Lowest level of a polyomino of 13 squares with attractive walls

· A · · ·
B C D E F
G H I J K
· L M · ·

In the union of these 13 unit squares, a particle has the energy ∫|∇ψ|² + ∮αψ², so that ∂ψ/∂n + αψ = 0 on the boundary. Here α = −1.5 on every wall. Bound the lowest eigenvalue λ, in the continuum. Where is the coarse lower bound's slack?

Bounds are rounded outwards (lower ones down, upper ones up). Gaps come from the printed bounds.

A constant ψ gives λ ≤ (−1.5×18)/13 = −27/13. Along a straight run of squares, the energy per unit probability is at least the lowest level of an interval with the same length and end coefficients.

direction | runs | length | α at the ends | level ≥
along x | A | 1 | −1.5, −1.5 | −3.922
along x | BCDEF, GHIJK | 5 | −1.5, −1.5 | −2.255
along x | LM | 2 | −1.5, −1.5 | −2.631
along y | ACHL | 4 | −1.5, −1.5 | −2.272
along y | BG, EJ, FK | 2 | −1.5, −1.5 | −2.631
along y | DIM | 3 | −1.5, −1.5 | −2.344

No square's two runs are cheaper than A's, so slicing gives λ ≥ −6.194.

From above, try a piecewise bilinear ψ with these corner values:

 · 15 15  ·  ·  ·
 2  2  2  0  0  0
 1  0  0  0  0  0
 1  0  0  0  0  0
 ·  0  0  0  ·  ·

Summed over A to M, ∫|∇ψ|² = (1014 + 16 + 24 + 16 + 0 + 0 + 6 + 0 + 0 + 0 + 0 + 0 + 0)/6 = 538/3 and ∫ψ² = (3108 + 64 + 48 + 16 + 0 + 0 + 12 + 0 + 0 + 0 + 0 + 0 + 0)/36 = 812/9. The integral of ψ² is 1220/3 where α = −1.5. So λ ≤ −969/203 ≤ −4.773.

Hersch's method gives each shared edge its own number p, and adds p∫ψ² over that edge to the energy on one side and −p∫ψ² on the other, which changes nothing in total. Each square then separates into intervals with these Robin coefficients at their ends (α at walls), and λ is at least the lowest square's level. The table gives each interval's two coefficients and its ground state, with rounded constants and coordinates measured within the square, and adds up the exact levels, each rounded down.

square | x ends: ground state | y ends: ground state | level ≥
A | (−1.5, −1.5): cosh(1.98x − 0.99) | (2.9, −1.5): sinh(1.45y + 0.55) | −3.922 − 2.089 = −6.011
B | (−1.5, −1.3): cosh(1.90(1−x) − 0.84) | (1.3, −1.5): cosh(1.51y + 1.3) | −3.620 − 2.284 = −5.904
C | (1.3, 1.9): cos(1.57x − 0.69) | (2.1, −2.9): cosh(2.90y + 0.91) | 2.468 − 8.427 = −5.959
D | (−1.9, 1.9): exp(−1.9x) | (2.6, −1.5): sinh(1.45y + 0.63) | −3.610 − 2.116 = −5.726
E | (−1.9, 1.2): cosh(1.92(1−x) + 0.73) | (1.3, −1.5): cosh(1.51y + 1.3) | −3.683 − 2.284 = −5.967
F | (−1.2, −1.5): cosh(1.87x − 0.76) | (0.5, −1.5): cosh(1.57y + 0.33) | −3.492 − 2.462 = −5.954
G | (−1.5, 1): cosh(1.53(1−x) + 0.78) | (−1.5, −1.3): cosh(1.90(1−y) − 0.84) | −2.341 − 3.620 = −5.961
H | (−1, 0): cosh(1.20(1−x)) | (1.2, −2.1): cosh(2.12y + 0.64) | −1.440 − 4.482 = −5.922
I | (0, 1.5): cos(0.988x) | (0.8, −2.6): cosh(2.61y + 0.32) | 0.976 − 6.838 = −5.862
J | (−1.5, 0.8): cosh(1.54(1−x) + 0.57) | (−1.5, −1.3): cosh(1.90(1−y) − 0.84) | −2.385 − 3.620 = −6.005
K | (−0.8, −1.5): cosh(1.76x − 0.49) | (−1.5, −0.5): cosh(1.70(1−y) − 0.30) | −3.092 − 2.880 = −5.972
L | (−1.5, 0.5): cosh(1.57(1−x) + 0.33) | (−1.5, −1.2): cosh(1.87(1−y) − 0.76) | −2.462 − 3.492 = −5.954
M | (−0.5, −1.5): cosh(1.70x − 0.30) | (−1.5, −0.8): cosh(1.76(1−y) − 0.49) | −2.880 − 3.092 = −5.972

Hence λ ≥ −6.011, set by A. Subdividing tightens this. Each row below uses the optimal p on its grid for the lower bound, and Rayleigh–Ritz with piecewise biquadratic functions for the upper one. Graded parts grow as 1:3:5:… from both ends.

parts per side | numbers p | functions | lower | upper | gap/(−upper) | time
1 | 17 | 71 | −6.009 | −5.952 | 0.96% | 8 ms
2 equal | 86 | 245 | −6.008 | −5.977 | 0.52% | 20 ms
4 graded | 380 | 905 | −5.9916 | −5.9843 | 0.12% | 30 ms
8 graded | 1592 | 3473 | −5.9875 | −5.9856 | 0.032% | 0.1 s
16 graded | 6512 | 13601 | −5.98631 | −5.98584 | 0.0079% | 0.6 s

With undivided squares, the best p makes all 13 levels equal, and their Lagrange multipliers act as probabilities. On the best trial state the 13 inequalities have a total slack of −5.98584 − (−6.009) ≈ 0.023. The shares, uncertified, are:

square | multiplier | trial probability | slack
A | 97.6% | 97.5% | 38.8%
C | 1.4% | 1.3% | 37.0%
B | 0.7% | 0.8% | 12.6%
D | 0.2% | 0.3% | 11.0%
the other nine together | 0.1% | 0.1% | 0.6%